When does the tail 1/r⁴ + 4/r⁸ outside a hard core first bind in the s wave? Pointwise and averaged bounds

Take H = −∇² − g v(r) (ħ = 1, mass ½) in the continuum in three dimensions, with v(r) = 1/r⁴ + 4/r⁸ outside a hard core at r = 1, where the wavefunction vanishes. Bound states with ℓ = 0 appear at g = g₁, g₂, …. Write the radial function at zero energy as f/r, and bound g₁ by iterating from f₀ = 1. Compare the start 1 − 1/r, and the case of ℓ = 1.

Bounds are rounded outwards (lower ones down, upper ones up), and Temple's parameter ρ is rounded down. Errors and gaps come from the printed numbers.

Let h = Gf be the bounded solution of −h″ = v f with h(1) = 0. G has a positive kernel and eigenvalues 1/gⱼ, so g₁ lies between the extremes of f/Gf for any positive f (Collatz–Wielandt). Put fₙ₊₁ = Gfₙ.

v f₀ = 1/r⁴ + 4/r⁸
f₁ = 11/42 − 1/(6r²) − 2/(21r⁶)
f₀/f₁ has its minimum 1/(11/42) = 42/11 ≈ 3.8182 at r = ∞, and diverges at r = 1. Indeed f₀ − (42/11)f₁ = z²(7 + 4z⁴)/11 ≥ 0, with z = 1/r.
v f₁ = 11/(42r⁴) − 1/(6r⁶) + 22/(21r⁸) − 16/(21r¹⁰) − 8/(21r¹⁴)
f₂ = 32497/687960 − 11/(252r²) + 1/(120r⁴) − 11/(441r⁶) + 2/(189r⁸) + 2/(819r¹²)
f₁/f₂ has its minimum (11/42)/(32497/687960) = 180180/32497 ≈ 5.5445 at r = ∞, and has its maximum, from the slopes, (19/21)/(7711/85995) = 77805/7711 ≈ 10.090 at r = 1. Indeed f₁ − (180180/32497)f₂ = z²(1 − z²)(14693 + 5684z² + 14080z⁴ + 2640z⁶ + 2640z⁸)/194982 ≥ 0, with z = 1/r. Then f₃ and f₄ are found in the same way, but not written out.

G is symmetric, so aᵢ₊ⱼ = ∫₁^∞ v fᵢ fⱼ dr depends only on i + j, and each aₖ/aₖ₊₁ is a Rayleigh quotient above g₁.
a₀ = 1/3 + 4/7 = 19/21 ≈ 0.9047619
a₁ = 11/126 − 1/30 + 22/147 − 16/189 − 8/273 = 7711/85995 ≈ 0.08966800, a₀/a₁ = 77805/7711 ≈ 10.09013
a₂ = 4847254/377432055 ≈ 0.01284272, a₁/a₂ = 33843579/4847254 ≈ 6.982011
a₃ ≈ 0.0019411308, a₂/a₃ ≈ 6.616102
a₄ ≈ 0.00029691466, a₃/a₄ ≈ 6.537672

Temple's inequality needs a number ρ ≤ g₂. Here Tr G = ∫₁^∞ r v (1 − 1/r) dr = 11/42 ≈ 0.26190, so g₁ ≤ a₁/a₂ ≤ 6.983 gives g₂ ≥ 1/(11/42 − 1/6.983) ≥ 8.42. Likewise Tr G² = 4451/171990 ≈ 0.025879 gives g₂ ≥ 13.6. With ρ = 13.6, g₁ ≥ (ρaₖ₊₁ − aₖ)/(ρaₖ₊₂ − aₖ₊₁) if the numerator is positive, and k = 0 gives about 0.314723/0.0849930. The row for fₙ gives the extremes of fₙ₋₁/fₙ, and then Temple's lower and Rayleigh's upper bound from the unrounded moments up to a₂ₙ, each pair with its relative gap.

iterate | least ratio | greatest | gap/g₁ | Temple | Rayleigh | gap/g₁
f₁ | 3.81 | none | open | 3.70 | 6.99 | 51%
f₂ | 5.54 | 10.10 | 70% | 6.465 | 6.538 | 1.1%
f₃ | 6.20 | 6.99 | 12% | 6.5084 | 6.5132 | 0.074%
f₄ | 6.419 | 6.62 | 3.1% | 6.51110 | 6.51144 | 0.0052%

A validated node count gives 6.511302 < g₁ < 6.511303, and g₂ ≈ 24.05. Measured from the middle of that interval, the last step divided the least ratio's error by 3.4 and Rayleigh's by 14. Knowing g₂ ≥ 24 would raise Temple's bound at f₂ to 6.5083, and cut its error from 0.71% to 0.046%.

Starting instead from f₀ = 1 − 1/r:
v f₀ = 1/r⁴ − 1/r⁵ + 4/r⁸ − 4/r⁹
f₁ = 3/28 − 1/(6r²) + 1/(12r³) − 2/(21r⁶) + 1/(14r⁷)
f₀/f₁ has an interior minimum just above 6.02 at r ≈ 1.2, and has its maximum 1/(3/28) = 28/3 ≈ 9.3333 at r = ∞.
v f₁ = 3/(28r⁴) − 1/(6r⁶) + 1/(12r⁷) + 3/(7r⁸) − 16/(21r¹⁰) + 17/(42r¹¹) − 8/(21r¹⁴) + 2/(7r¹⁵)
f₂ = 10697/687960 − 1/(56r²) + 1/(120r⁴) − 1/(360r⁵) − 1/(98r⁶) + 2/(189r⁸) − 17/(3780r⁹) + 2/(819r¹²) − 1/(637r¹³)
f₁/f₂ has an interior minimum just above 6.33 at r ≈ 1.03, and has its maximum (3/28)/(10697/687960) = 73710/10697 ≈ 6.8907 at r = ∞.
a₀ = 1/3 − 1/2 + 1/5 + 4/7 − 1 + 4/9 = 31/630 ≈ 0.04920635
a₁ = 113387/15135120 ≈ 0.007491649, a₀/a₁ = 744744/113387 ≈ 6.568160
a₂ ≈ 0.0011480935, a₁/a₂ ≈ 6.525295
So a₁/a₂ gives g₁ ≤ 6.526, an error of 0.23% instead of 7.4%, and f₁/f₂ lies between 6.33 and 6.90, a gap of 8.8% instead of 70%.

For ℓ = 1, the radial function is f/r², −h″ + 2h′/r = v f with h(1) = 0, and aᵢ₊ⱼ = ∫₁^∞ v fᵢ fⱼ dr/r². From f₀ = 1:
v f₀ = 1/r⁴ + 4/r⁸
f₁ = 47/270 − 1/(10r²) − 2/(27r⁶)
f₀/f₁ has its minimum 1/(47/270) = 270/47 ≈ 5.7447 at r = ∞, and diverges at r = 1. Indeed f₀ − (270/47)f₁ = z²(27 + 20z⁴)/47 ≥ 0, with z = 1/r.
v f₁ = 47/(270r⁴) − 1/(10r⁶) + 94/(135r⁸) − 64/(135r¹⁰) − 8/(27r¹⁴)
f₂ = 221131/11226600 − 47/(2700r²) + 1/(280r⁴) − 47/(3645r⁶) + 8/(1485r⁸) + 2/(1215r¹²)
f₁/f₂ has its minimum (47/270)/(221131/11226600) = 1954260/221131 ≈ 8.8376 at r = ∞, and has its maximum, from the slopes, (29/45)/(16393/467775) = 301455/16393 ≈ 18.389 at r = 1. Indeed f₁ − (1954260/221131)f₂ = z²(1 − z²)(214299 + 88668z² + 247408z⁴ + 57904z⁶ + 57904z⁸)/3980358 ≥ 0, with z = 1/r.
a₀ = 1/5 + 4/9 = 29/45 ≈ 0.6444444
a₁ = 47/1350 − 1/70 + 94/1215 − 64/1485 − 8/405 = 16393/467775 ≈ 0.03504463, a₀/a₁ = 301455/16393 ≈ 18.38925
a₂ ≈ 0.002854280, a₁/a₂ ≈ 12.27792
a₃ ≈ 0.0002483816, a₂/a₃ ≈ 11.49151
a₄ ≈ 0.00002197677, a₃/a₄ ≈ 11.30201
Tr G² = 25519/2806650 ≈ 0.0090923 and g₁ ≤ a₁/a₂ ≤ 12.28 allow ρ = 20.1. Temple's quotient at f₂ is about 0.00213819/0.000193352, so the moments give 11.05 ≤ g₁ ≤ 11.303, while f₁/f₂ lies between 8.8 and 18.4. These gaps are 2.3% and 86% of the node count's g₁ ≈ 11.22.